Three strictly correlated electrons in a dot of 14 squares

In the continuous plane, the density ρ is constant on unit squares, listed with their lowest corners: A (4,0) 0.3, B (3,1) 0.25, C (4,1) 0.3, D (5,1) 0.4, E (0,2) 0.1, F (1,2) 0.15, G (2,2) 0.15, H (3,2) 0.2, J (4,2) 0.25, K (5,2) 0.35, L (0,3) 0.1, M (1,3) 0.1, P (2,3) 0.15, Q (3,3) 0.2. Pairs at distance d repel with w = 1/√(d² + 1). V is the least mean repulsion of any plan, a joint distribution of the 3 positions with density ρ.

Bounds on V are rounded outwards (lower ones down, upper ones up), and the constant κ is rounded up. Gaps come from the printed numbers.

With ∫rρ = (11.45, 6.5) and ∫r²ρ = 67.300, the mean d² of a pair is at most (67.300 − 173.353/3) ≈ 9.516, which would need a fixed centre of mass. As w is falling and convex in d², V ≥ 0.925.

A plan on cell centres becomes a continuous one, with the same distances, when all particles slide together across their cells. This one gives V ≤ 1.119:
probability | cells | d² | repulsion, rounded
0.1 | AFJ | 13, 4, 9 | 0.267 + 0.447 + 0.316 = 1.030
0.05 | AHK | 5, 5, 4 | 0.408 + 0.408 + 0.447 = 1.263
0.05 | AJL | 4, 25, 17 | 0.447 + 0.196 + 0.236 = 0.879
0.1 | AJM | 4, 18, 10 | 0.447 + 0.229 + 0.302 = 0.978
0.05 | BDP | 4, 5, 13 | 0.447 + 0.408 + 0.267 = 1.122
0.2 | BDQ | 4, 4, 8 | 0.447 + 0.447 + 0.333 = 1.227
0.05 | CFK | 10, 2, 16 | 0.302 + 0.577 + 0.243 = 1.122
0.15 | CGK | 5, 2, 9 | 0.408 + 0.577 + 0.316 = 1.301
0.1 | CKP | 2, 8, 10 | 0.577 + 0.333 + 0.302 = 1.212
0.1 | DEH | 26, 5, 9 | 0.192 + 0.408 + 0.316 = 0.916
0.05 | DHL | 5, 29, 10 | 0.408 + 0.183 + 0.302 = 0.893

For a lower bound, take any plan and round each coordinate up or down at random, independently and without bias, to a mesh of spacing h. That adds a variance of h²/6 on average, so if w″ ≤ κ the repulsion rises by at most κh²/6 for each pair and axis, or κh² in all. Here w″ peaks at d² = 1.5, and κ = 0.203 suffices. Whatever the plan, each cell's weight goes equally to its corners, giving node occupations m. So for any potential u on the nodes, the rounded plan costs at least the mesh bound, Σmu + min(repulsion − Σu), minimized over all their configurations. For h = 1, with an optimal u rounded:
y = 0, x = 4, 5: m = 0.075, 0.075; u = 0.311, 0.315
y = 1, x = 3, 4, 5, 6: m = 0.0625, 0.2125, 0.25, 0.1; u = 0.396, 0.55, 0.521, 0.376
y = 2, x = 0, 1, 2, 3, 4, 5, 6: m = 0.025, 0.0625, 0.075, 0.15, 0.25, 0.325, 0.1875; u = 0.04, 0.149, 0.321, 0.534, 0.672, 0.671, 0.432
y = 3, x = 0, 1, 2, 3, 4, 5, 6: m = 0.05, 0.1125, 0.1375, 0.175, 0.1625, 0.15, 0.0875; u = 0.037, 0.146, 0.296, 0.444, 0.585, 0.517, 0.372
y = 4, x = 0, 1, 2, 3, 4: m = 0.025, 0.05, 0.0625, 0.0875, 0.05; u = 0, 0.102, 0.199, 0.299, 0.359
Rounded down, Σmu is 1.3414 and the minimum is −0.3097, with particles at (5, 1), (0, 3) and (4, 3).

Finer meshes, with upper bounds from sliding plans across cells of side h (the best of which stands for V in gap/V), give
h | nodes | mesh bound | κh², rounded up | V ≥ | V ≤ | gap/V | time
1 | 25 | 1.031 | 0.203 | 0.828 | 1.119 | 27% | 0.03 s
1/2 | 77 | 1.061 | 0.051 | 1.010 | 1.084 | 6.9% | 0.09 s
1/3 | 157 | 1.066 | 0.023 | 1.043 | 1.077 | 3.2% | 0.5 s
1/4 | 265 | 1.0683 | 0.0127 | 1.0556 | 1.0740 | 1.7% | 2 s

Averages over the finest plan (uncertified):
one electron in | the others' centre | nearest neighbour
A, around (4.5, 0.5) | (3.9, 2.6) | 2.1
B, around (3.5, 1.5) | (4.1, 2.8) | 2.0
C, around (4.5, 1.5) | (3.4, 2.6) | 1.8
D, around (5.5, 1.5) | (2.8, 2.6) | 1.9
E, around (0.5, 2.5) | (4.4, 2.1) | 3.4
F, around (1.5, 2.5) | (4.8, 1.8) | 3.0
G, around (2.5, 2.5) | (4.9, 1.8) | 2.4
H, around (3.5, 2.5) | (3.6, 2.0) | 2.0
J, around (4.5, 2.5) | (3.4, 1.8) | 1.9
K, around (5.5, 2.5) | (3.4, 2.0) | 2.0
L, around (0.5, 3.5) | (4.4, 1.9) | 3.4
M, around (1.5, 3.5) | (4.8, 1.8) | 3.0
P, around (2.5, 3.5) | (4.8, 1.6) | 2.6
Q, around (3.5, 3.5) | (4.2, 1.5) | 2.3